Pairing of 9 active protons in orbits of a spherical Nilsson potential: quasi-spin bounds

Above a frozen core, the model keeps four levels (0f5/2, 1p3/2, 1p1/2, 0g9/2) at ε = 0, 0.4, 1.9, 3.3 MeV, with room for 3, 2, 1, 5 time-reversed pairs. Of the 9 protons, one in 1p3/2 stays unpaired (seniority 1), and its fixed energy 0.4 is left out. With p_j pairs in level j, and S₊ = Σ S_j₊ creating a pair in any state,
H = 0.8 p₂ + 3.8 p₃ + 6.6 p₄ − G S₊S₋, G = 1.5 MeV.
Bound the lowest energy E in this sector.

Bounds are rounded outwards (lower ones down, upper ones up), and the terms that go into them to the safe side. Gaps come from the printed numbers, unless stated otherwise.

Blocking leaves Ω = 3, 1, 1, 5 places for 4 pairs. The levels are quasi-spins 3/2, 1/2, 1/2, 5/2, with S_j₊S_j₋ = p_j(Ω_j − p_j + 1). The Fermi sea p = (3, 1, 0, 0) gives E ≤ 0.8 − 1.5·(3·1 + 1·1) = −5.2. The total quasi-spin is ≤ 5, so its Casimir gives S₊S₋ ≤ 4·7 = 28 and E ≥ 0.8 − 1.5·28 = −41.2. The state φ that attains 28 fills each level to 2/5, and has energy (2/5)·37.6 − 42 ≤ −26.96.

Pair vibrations (RPA). Close the lowest two levels, with four pairs and energy 0.8. Let b = S_j₋/√Ω_j above and S_j₊/√Ω_j below. Then b†b is at most the number of excitations and [b, b†] ≤ 1, so Bogoliubov's sum of squares for true bosons, if stable, still bounds H from below. Give the bosons the coupling 0.26, and bound the other 1.24 of G by the Casimir. The modes solve
3/z + 1/(z − 0.8) + 1/(3.8 − z) + 5/(6.6 − z) = 1/0.26.
At z = 2.187 the left side is at most 1.3718 + 0.7210 + 0.6200 + 1.1331 < 1/0.26, so this chemical potential is stable, and the roots below that are ≤ 0.498 and 2.187. Their shifts from the closed levels give the zero-point energy, so E ≥ 0.8 − (0.498 − 0) − (2.187 − 0.8) − 1.24·28 ≥ −35.81.

Schur complement. The state φ draws 4 of 10 places without replacement, so its energy variance is (4·6/9)·[232.88/10 − (37.6/10)²] ≤ 24.402. Orthogonal to φ the quasi-spin is ≤ 4, so S₊S₋ ≤ 3·6 and H ≥ 0.8 − 1.5·18 = −26.2. The lower root of (−26.96 − E)(−26.2 − E) = 24.402 gives E ≥ −31.54.

Barta. No off-diagonal element of H is positive, so E is at least the least local energy Hψ/ψ of any ψ > 0. With the amplitude Π x_j^p_j on each placement of the 4 pairs, Hψ/ψ = Σ 2ε_j p_j − G[4 + (Σ p_j/x_j)(Σ (Ω_j − p_j) x_j)]. For x = 1, 0.961, 0.757, 0.647, the five lowest of the 15 fillings p and the highest are
(3, 0, 1, 0): 3.8 − 1.5·(4 + 4.3211·4.196) ≥ −29.40
(3, 1, 0, 0): 0.8 − 1.5·(4 + 4.041·3.992) ≥ −29.40
(0, 0, 1, 3): 23.6 − 1.5·(4 + 5.958·5.255) ≥ −29.37
(0, 0, 0, 4): 26.4 − 1.5·(4 + 6.183·5.365) ≥ −29.36
(2, 1, 1, 0): 4.6 − 1.5·(4 + 4.362·4.235) ≥ −29.11
(1, 1, 0, 2): 14 − 1.5·(4 + 5.132·4.698) ≥ −28.17
So E ≥ −29.40.

Two-level pieces. Write H as a sum of three pieces, each with one step of the spectrum and a share of G, so that E is at least the sum of their minima. With q pairs above level k, a piece is tridiagonal in q, for two quasi-spins that Perron–Frobenius makes maximal.
k | piece | quasi-spins | q | lowest ≥
1 | 0.8 q − 0.18 S₊S₋ | 3/2, 7/2 | 1 to 4 | −3.007
2 | 3 q − 0.675 S₊S₋ | 2, 3 | 0 to 4 | −12.571
3 | 2.8 q − 0.645 S₊S₋ | 5/2, 5/2 | 0 to 4 | −13.270
Piece 1 has diagonal (−1, −1.28, −0.84, 0.32) and off-diagonal −0.18·(6, √60, √48). Shifted by 3.007, its pivots are 2.01, 1.15, 0.470, 0.021 > 0.
Piece 2 has diagonal (−2.7, −5.1, −4.8, −1.8, 3.9) and off-diagonal −0.675·(√24, √60, √72, √48). Shifted by 12.571, its pivots are 9.87, 6.36, 3.47, 1.33, 0.030 > 0.
Piece 3 has diagonal (−5.16, −6.23, −4.72, −0.63, 6.04) and off-diagonal −0.645·(√40, √72, √72, √40). Shifted by 13.270, its pivots are 8.11, 4.99, 2.54, 0.870, 0.18 > 0.
Summing all three, E ≥ −28.848.

The projected BCS state (S₁₊ + 0.95 S₂₊ + 0.77 S₃₊ + 0.64 S₄₊)⁴|blocked⟩/4! has a squared norm of about 34.3, the t⁴ coefficient of (1 + t)³ (1 + 0.9025 t) (1 + 0.5929 t) (1 + 0.4096 t)⁵. It has ⟨p⟩ ≈ 1.61, 0.507, 0.391, 1.49 and, from unrounded values, Σ 2ε_j⟨p_j⟩ ≤ 11.75361 and ⟨S₊S₋⟩ ≥ 26.903215, so E ≤ 11.75361 − 1.5·26.903215 ≤ −28.6012. Barta's least and greatest local energies Hψ/ψ for a converged ψ > 0 (15 components, 10 ms) give −28.6032 ≤ E ≤ −28.6031, with ⟨p⟩ ≈ 1.61, 0.506, 0.391, 1.49. That upper bound is a gain of 23.4031 MeV on the sea, of which this projected state misses 0.0081%.

The column G = 1.5 gives the gap from each lower bound above to −28.6031, as a share of that gain. The other two use their own gains, and retuned, unrounded bounds.
method | G = 0.375 | G = 1.5 | G = 6 | time
Casimir | 627% | 54% | 11% | <1 ms
bosons | 191% | 31% | 6.5% | 80 ms
Schur | 482% | 13% | 0.092% | <1 ms
Barta | 93% | 3.4% | 0.15% | 20 ms
two-level pieces | 52% | 1.0% | 0.046% | 30 ms